Anharmonic zero-point energy of difluoroborane

In dimensionless normal coordinates q ∈ ℝ⁶, without rotational and Coriolis terms, model difluoroborane (SMILES FBF) by H = Σωᵢ(pᵢ² + qᵢ²)/2 + V₃ + V₄ + 3Σqᵢ⁶, with pᵢ = −i∂ᵢ. In cm⁻¹, ω₁ = 2696 (B–H stretch), ω₂ = 1411 (B–F stretch), ω₃ = 1166 (B–F stretch), ω₄ = 1093 (bend), ω₅ = 925 (bend) and ω₆ = 536 (bend), and

V₃ = −256q₁³ + 66q₁q₂² + 134q₁q₂q₄ + 132q₁q₄² + 220q₁q₅² − 177q₂²q₃ + 88q₂q₃q₄ − 33q₃³ − 41q₃²q₆ − 42q₃q₄² + 26q₄²q₆,
V₄ = 34q₁⁴ − 18q₁²q₂² − 77(q₁²q₂q₄ + q₁²q₄²) − q₁²q₃² − 105q₁²q₅² − 0.62q₁²q₆² + 3.9q₂⁴ + 19q₂²q₃² + 8.5q₂²q₄² − 5.3q₂²q₆² + 0.79q₃⁴ + 2.9q₃²q₄² − 3.5q₃²q₅² − 1.4q₃²q₆² + 5.1q₄⁴ + 13q₄²q₅² + 12q₅⁴ − 0.72q₅²q₆² + 0.61q₆⁴.

These are the leading terms, rounded, of a fit to B3LYP/def2-TZVPP gradients, and the sextic wall is added by hand. Bound the lowest eigenvalue E. All claims are about this model, not about experiment.

Bounds, including any figure marked "at least", are rounded outwards (lower ones down, upper ones up), and the threshold for t is rounded up. Widths and percentages come from the printed numbers.

The wall is needed. Without it, the potential along q = t(1, 0, 0, 1, 0, 0) is 1894.5t² − 124t³ − 37.9t⁴, negative beyond t = 5.63, so a wave packet moved out there has arbitrarily low energy.

The harmonic ground state has energy 3913.5, plus ¾(34 + 3.9 + 0.79 + 5.1 + 12 + 0.61) + ¼(−18 − 1 − 77 − 105 − 0.62 + 19 + 8.5 − 5.3 + 2.9 − 3.5 − 1.4 + 13 − 0.72) = 0.015 from V₄ and 33.75 from the wall. So E ≤ 3947.265. At second order, V₃'s mean slopes lower this by 175²/5392 + 159²/2332 + 7.5²/1072 = 16.5731, and its three-quantum states by 13.0615 (6.0772 from q₁³). The result, 3917.6304, is no bound.

For polynomials Wᵢ(q), ‖(∂ᵢ + Wᵢ)ψ‖² ≥ 0 says that pᵢ² ≥ ∂ᵢWᵢ − Wᵢ². So E ≥ L if the potential plus Σωᵢ(∂ᵢWᵢ − Wᵢ²)/2 − L is a sum of squares. A semidefinite program finds W and Gram matrices of sizes 36, 26, 14 and 8, which are then made exact and checked. The slack is the distance from L to the best upper bound, 3917.54, relative to the 29.7 by which the harmonic state lies above that.

terms in Wᵢ | coefficients | L | slack | time
linear | 17 | 2918.3 | 3360% | 400 ms
linear, and qᵢ², qᵢ³ | 26 | 3456.5 | 1550% | 500 ms
any quadratic (without qᵢ³) | 62 | 3461.5 | 1540% | 700 ms
cubic in qᵢ and one other mode | 102 | 3849.6 | 229% | 600 ms
any cubic | 174 | 3902.5 | 51% | 1.2 s

Ritz's method gives E ≤ 3930.16 with up to 2 quanta (28 states), 3917.79 with up to 4 quanta (210 states), 3917.60 with up to 6 quanta (924 states) and 3917.54 with up to 10 quanta (8008 states).

The last certificate's largest terms are

W₁ ≈ 0.991q₁ − 0.093q₁² − 0.054 + 0.04q₅²
W₂ ≈ 1.006q₂ − 0.084q₂q₃ + 0.035q₁q₄ + 0.028q₁q₂
W₃ ≈ 1.004q₃ − 0.089 − 0.046q₂² − 0.027q₃q₆
W₄ ≈ 1.003q₄ + 0.063q₁q₄ − 0.036q₁²q₄ + 0.035q₁q₂
W₅ ≈ 0.996q₅ + 0.119q₁q₅ − 0.052q₁²q₅ + 0.019q₅³
W₆ ≈ 1.012q₆ + 0.017q₆³ − 0.017q₃² + 0.015q₄²

To first order, −256q₁³ calls for 3·(−256)/8088 = −0.095 as the coefficient of q₁² in W₁; the optimum has −0.093. The dual program is a relaxation: it minimizes the energy over moments of q that obey just these inequalities. The next table gives the fall in L when one Wᵢ alone is kept linear, and uncertified moments for linear W / cubic W / the best Ritz state.

mode | loss | ⟨q⟩ | ⟨q²⟩ | ⟨q⁴⟩
1 (2696) | 180 | −0.092 / 0.065 / 0.062 | 0.692 / 0.522 / 0.515 | 7.40 / 0.80 / 0.80
2 (1411) | 5.7 | 0 | 0.822 / 0.500 / 0.495 | 4.89 / 0.75 / 0.73
3 (1166) | 14 | 0.084 / 0.130 / 0.125 | 0.566 / 0.513 / 0.506 | 1.99 / 0.79 / 0.76
4 (1093) | 5.3 | 0 | 0.875 / 0.500 / 0.494 | 7.64 / 0.75 / 0.72
5 (925) | 6.8 | 0 | 0.697 / 0.498 / 0.492 | 8.27 / 0.75 / 0.71
6 (536) | 3.2 | −0.002 / 0.014 / 0.014 | 0.516 / 0.486 / 0.478 | 0.63 / 0.71 / 0.67

Of the first row's slack, the second row (one-mode terms) removes 54%, and the fourth (those and pairs of modes) 93%. For this model of difluoroborane, 3902.5 ≤ E ≤ 3917.54, a width of 0.38% of E. The harmonic value 3913.5 is not excluded, and the second-order one is too high by at least 0.090. With the wall raised from 3, the same methods give [3941, 3976] (width 35) at 9 and [4056, 4129] (width 73) at 30.

Gaps and ratios use the printed bounds unless stated. Intermediate decimals and uncertified values are each rounded from full precision. The final lower bound is the row 'any cubic', and needs its whole certificate, not just the terms printed.